A Landau-level droplet of six spin-polarized fermions at L = 50 with V₁, V₃ and V₅ repulsion: bounds from smaller clusters

Six spin-polarized fermions in the plane are restricted to one Landau level, with orbitals of angular momentum 0, 1, 2, … and total angular momentum L = 50, which leaves 2,172 states. A pair of relative angular momentum m (odd) has the energy V_m = 1 at m = 1, 0.5 at m = 3, 0.25 at m = 5 and 0 beyond. Bound the least interaction energy E.

Bounds are rounded outwards (lower ones down, upper ones up), the certificate's constant down, and the first term of each S(x) up. Gaps come from the printed numbers.

The energy is Σ V_m n_m, where n_m ≥ 0 is the mean number of pairs with that m, so conditions on the n_m bound it from below. The m of the 15 pairs sum to 6/2 times the part of L that isn't in the centre of mass, so Σ m n_m ≤ 6·50/2 = 150, a mean m ≤ 10. That allows n₇ = 15, so it gives only E ≥ 0.

The guiding-centre structure factor at wave number √x is a mean square. Averaged over directions, that says S(x) = 3 exp(x/2) + Σ n_m L_m(x) ≥ 0, with Laguerre's L_m. With the first term rounded up, that optimum has S(0.5) ≈ 3.86 + 15·(−0.518) ≈ −3.9. Imposing it at 19 points up to x = 5 gives 0.97, at n₁ ≈ 0.974, n₇ ≈ 10.74, n₂₁ ≈ 0.887 and n₂₃ ≈ 2.40 (rounded afterwards). The rounded certificate is V_m ≥ 0.5819 − 0.03306 m + 0.7126 L_m(0.4) + 0.04698 L_m(0.5) for m = 1, 3, …, 49, so E ≥ 15·0.5819 − 0.03306·150 − 0.7126·3.67 − 0.04698·3.86 ≥ 0.97.

Clusters give another bound. Let e_k(M) be the least energy of k particles with angular momentum M. Any k of the six have the same energy per pair as the whole, and a mean internal M ≤ 50(k − 1)/5, so the lower convex hull of e_k over all M ≤ 50 bounds that energy. Only M near the mean are listed, but the hull also takes in the others, bounded by diagonalization or by the hull for k − 1.
k = 3, mean M ≤ 20: for M = 15 to 25, e₃ ≥ 0.1751, 0.1751, 0.1751, 0.0368, 0.0368, 0.0368, 0, 0, 0, 0, 0. The hull rests on M = 18 and 21, so E ≥ (15/3)·[(1/3)·0.0368 + (2/3)·0] ≥ 0.06.
k = 4, mean M ≤ 30: for M = 25 to 35, e₄ ≥ 0.8183, 0.5164, 0.5164, 0.5011, 0.5011, 0.258, 0.258, 0.258, 0.258, 0.1046, 0.1046. The hull rests on M = 30, so E ≥ (15/6)·0.258 ≥ 0.64.

From above, the best single configuration, in the orbitals 0, 8, 9, 10, 11, 12, has n₁, n₃, …, n₁₅ ≈ 0.85, 2.12, 3.11, 1.95, 0.94, 0.74, 0.76, 0.87 and, from all its unrounded n_m, E ≤ 2.69. Diagonalization gives 0.24, 1.92, 2.95, 3.03, 1.45, 0.65, 0.61, 0.79 and E ≤ 1.94.
bound | largest matrix | E ≥ | gap/1.94 | time
pairs | 1 | 0.00 | 100% | –
pairs and S(x) | 1 | 0.97 | 50% | 20 ms
k = 3 | 52 | 0.06 | 97% | 20 ms
k = 4 | 378 | 0.64 | 67% | 0.1 s

For L = 47 to 52, the best of these methods, rerun at each L (reaching k = 5, 5, 4, 4, 4 and 4, with clusters capped at 1,600 states), put E in [1.83, 2.36], [1.73, 2.36], [1.07, 2.21], [0.97, 1.94], [0.87, 1.94], [0.77, 1.89].